Bose–Bose mixture on the lattice of corner-sharing octahedra at filling 1/2 + 1/4

Each site of the infinite lattice of corner-sharing octahedra (the anion sites of a cubic perovskite) holds any number of bosons a and b, with n = n_a + n_b. A site has 8 neighbours.
H = −Σ_⟨ij⟩ K_ij + Σ u_i, with K_ij = a_i†a_j + b_i†b_j + h.c. and u = 8n_a(n_a − 1) + 8n_b(n_b − 1) + 8n_a n_b.
Bound e, the lowest energy per site at mean density ⟨n_a⟩ = 1/2 and ⟨n_b⟩ = 1/4.

Bounds and percentage ranges are rounded outwards (lower ends down, upper ends up). Gaps and other percentages come from the printed numbers.

Anderson's bound writes H as a sum of overlapping cluster Hamiltonians h, each at least its lowest level. A chemical potential handles the density: replacing u by v = u + 1.9n_a + 4.5n_b shifts e by 2.075. Each h conserves N = Σ n, so small N can be diagonalized (levels at or near the minimum are rounded down, to certified floors). For the tail of large N, h is bounded by a sum of one-site floors, since ±K_ij ≤ n_i + n_j, and minimizing over the composition gives u ≥ 6n² − 8n. Of the coefficients of n_a and n_b, the lower is used for n.
A bond has h = −K₁₂ + (1/8)(v₁ + v₂). On |a, b⟩, |ab, 0⟩ (symmetrized) it is [0.8, −2; −2, 1.8]. For N = 0…4 the lowest levels, with their (N_a, N_b), are 0, −0.7626 (1, 0), −0.7616 (1, 1), −0.252 (2, 1), 1.076 (2, 2). For whole n the floor is 0.75n² − 1.7625n ≥ 2n − 4.5375 on each end, so h ≥ 2N − 9.075, which is at least 0.925 from N = 5 on. So e ≥ −2.075 + 4 × (−0.7626) ≥ −5.126.

Trial states bound e from above. The best Gutzwiller product of one-site states that was found has probabilities P(0), P(1), … ≈ 0.369, 0.519, 0.106, 0.006, <0.001, … with |⟨a⟩| = 0.66 and |⟨b⟩| = 0.47. From its unrounded amplitudes, on-site energy 1.397 and hopping −5.239 give e ≤ −3.842. Products of clusters of 2 sites, holding 1/8 of the bonds, give −3.849. Those of 3 sites, holding 1/4 of the bonds, give −3.857.

In the table, a cluster's bonds first have equal weights within a class, each with its share of its ends. Then each u, n_a, n_b and bond gets its own weight. The chemical potential is optimized for every entry. Sectors up to the listed N are certified one by one, on symmetric states, which hold the lowest level by Perron–Frobenius. Gaps from the reweighted bounds to −3.857 are relative to T = 5.24, the size of the hopping energy in the cluster product.
clusters | sites | N ≤ | states in the largest sector | e ≥ (equal) | e ≥ (reweighted) | gap | seconds
bonds | 2 | 18 | 50 | −5.124 | −5.124 | 24% | 0.6
pairs of adjacent bonds | 3 | 8 | 117 | −4.705 | −4.698 | 16% | 0.4
triangles | 3 | 8 | 42 | −4.676 | −4.676 | 16% | 0.2
two triangles on one bond | 4 | 10 | 856 | −4.587 | −4.579 | 14% | 2

Once averaged over the lattice's symmetries, a state has the same ⟨n⟩, ⟨u⟩ and ⟨K⟩ throughout each class, and reweighting exploits that. The optimum of the equally weighted two triangles on one bond has these uncertified averages:
part | averages | its best share of the class's u or K
α: 2 sites of degree 3 | ⟨n⟩ = 0.75, ⟨u⟩ = 1.043 | 0.73
β: 2 sites of degree 2 | ⟨n⟩ = 0.75, ⟨u⟩ = 0.943 | 0.27
1 bond α–α | ⟨K⟩ = 1.39 | 0.33
4 bonds α–β | ⟨K⟩ = 1.40 | 0.67
After reweighting, ⟨u⟩ = 1.012 on sites and ⟨K⟩ = 1.40 on bonds. Leaving the weights of n, of u or of the bonds unoptimized gives −4.579, −4.587 or −4.585. With all weights free, also making equivalent sites agree on every P(n) up to n = 4 adds nothing visible. At the reweighted optimum (−4.579) the 4-site cluster has N = 3, and P(n) ≈ 0.351, 0.551, 0.096, 0.002, <0.001, … on a site of degree 3, against 0.368, 0.520, 0.106, 0.006, <0.001, … in the cluster product. Thus −4.579 ≤ e ≤ −3.857, and the Gutzwiller bound is too high by 0.28% to 15% of T.

With the hopping scaled by s, using reweighted two triangles on one bond:
s | e ≥ | Gutzwiller e ≤
1/4 | −0.768 | −0.518
1/2 | −1.904 | −1.418
3/4 | −3.204 | −2.570
5/4 | −5.992 | −5.178
3/2 | −7.429 | −6.554
2 | −10.341 | −9.375
As e is concave in s, the true hopping energy at s = 1 is at least (−10.341 + 3.857)/1 = −6.484 and at most (−3.857 + 0.768)/0.75 < −4.118.